The spin of four strongly repelling electrons on a seven-site cluster with 11 bonds

The seven sites have one orbital each, and the 11 bonds are 1–2–3–4–5, 1–4, 1–7, 2–5, 2–6, 3–6, 3–7 and 4–6. The Hamiltonian is H = −Σ tᵢⱼhᵢⱼ + U Σ nᵢ↑nᵢ↓, where hᵢⱼ = Σσ (c†ᵢσ cⱼσ + h.c.) hops along a bond. The hopping tᵢⱼ is 0.5 on 2–3 and 3–4, and 1 on the other bonds.

This finite Hubbard model holds four electrons, and E(S) is its lowest energy with total spin S. Which spin does the ground state have at large U, and from which U on can that be proved?

Each U that suffices for the proof is rounded up, as are bounds marked ≤. Ratios come from the printed numbers.

The one-electron levels are −2.955480, −0.896295, −0.590084, 0, 0.321056, 1.550497 and 2.570307. The fully polarized state fills the lowest four, for an energy of −4.4419 at any U. Let T be the hopping, P project on states with no doubly occupied site, and Q = 1 − P. At U = ∞ only PTP is left.

S | multiplets in P | in Q | lowest of T | lowest of PTP
0 | 70 | 126 | −7.7036 | −4.9287
1 | 105 | 105 | −7.3973 | −5.1432
2 | 35 | 0 | −4.4419 | −4.4419

The triplet wins at U = ∞, and since that state feels no repulsion, its energy E* ≈ −5.1432 is an upper bound at every U. For another spin, let γ be the height of PTP above E*, and κ the depth of T below E*, so that Q(H − E*)Q ≥ U − κ. With B = QTP, the Schur complement shows that this spin lies above E* once U > κ + ‖B(PTP − E*)⁻¹B†‖, and more crudely once U > κ + ‖B‖²/γ. For S = 0 the crude value is about 2.5604 + 17.61/0.2145. Keeping all of QHQ gives the exact U at which the spin passes E*. Each value is rounded up and verified (0.03 s in all), and covers every larger U. S = 2 has no states in Q, and stays above E*.

S | κ | γ | ‖B‖² | U that suffices: crude | with the resolvent | with all of QHQ
0 | 2.5604 | 0.2145 | 17.61 | 84.7 | 42.1 | 36.8

So the ground state is a triplet for every U ≥ 36.8. The crude test asks for 2.3 times that, and the resolvent for 1.14 times. The triplet's own energy is lower at finite U, and an upper bound found at one U holds for all smaller U. Using it in place of E* extends the proof a step at a time.

from U | E(1) ≤ | first other spin to reach it | proved down to U
36.8 | −5.3371 | 0 | 18.5
18.5 | −5.5142 | 0 | 12.3
12.3 | −5.6763 | 0 | 9.1
9.1 | −5.8272 | 0 | 7.16
7.16 | −5.9645 | 0 | 5.87
5.87 | −6.0871 | 0 | 4.96
4.96 | −6.1949 | 0 | 4.29
4.29 | −6.2887 | 0 | 3.79

Together these prove S = 1 for all U ≥ 3.79, where we stop. Uncertified values of E(S) − E*, for the spins that depend on U, are:

U | S = 0 | S = 1
1 | −2.010 | −1.889
2 | −1.612 | −1.600
5 | −0.936 | −1.047
10 | −0.478 | −0.634
20 | −0.165 | −0.345
50 | 0.055 | −0.144
100 | 0.134 | −0.073

Other electron numbers N < 7 go the same way.

N | E* | other S | κ | γ | ‖B‖² | U with the resolvent | with all of QHQ
2 | −4.9453 (S = 0) | 1 | −1.0935 | 1.0935 | 0.00 | 0 | 0
3 | −5.3401 (S = 1/2) | 3/2 | −0.8982 | 0.8982 | 0.00 | 0 | 0
5 | −4.1208 (S = 5/2) | 1/2 | 4.1728 | 0.0181 | 19.42 | 567 | 562
5 | the same | 3/2 | 3.2765 | 0.0084 | 14.00 | 609 | 604
6 | −2.7914 (S = 2) | 0 | 6.0923 | 0.1719 | 22.34 | 76.6 | 69.7
6 | the same | 1 | 5.5022 | 0.0395 | 19.04 | 240 | 234
6 | the same | 3 | −0.2211 | 0.2211 | 0.00 | 0 | 0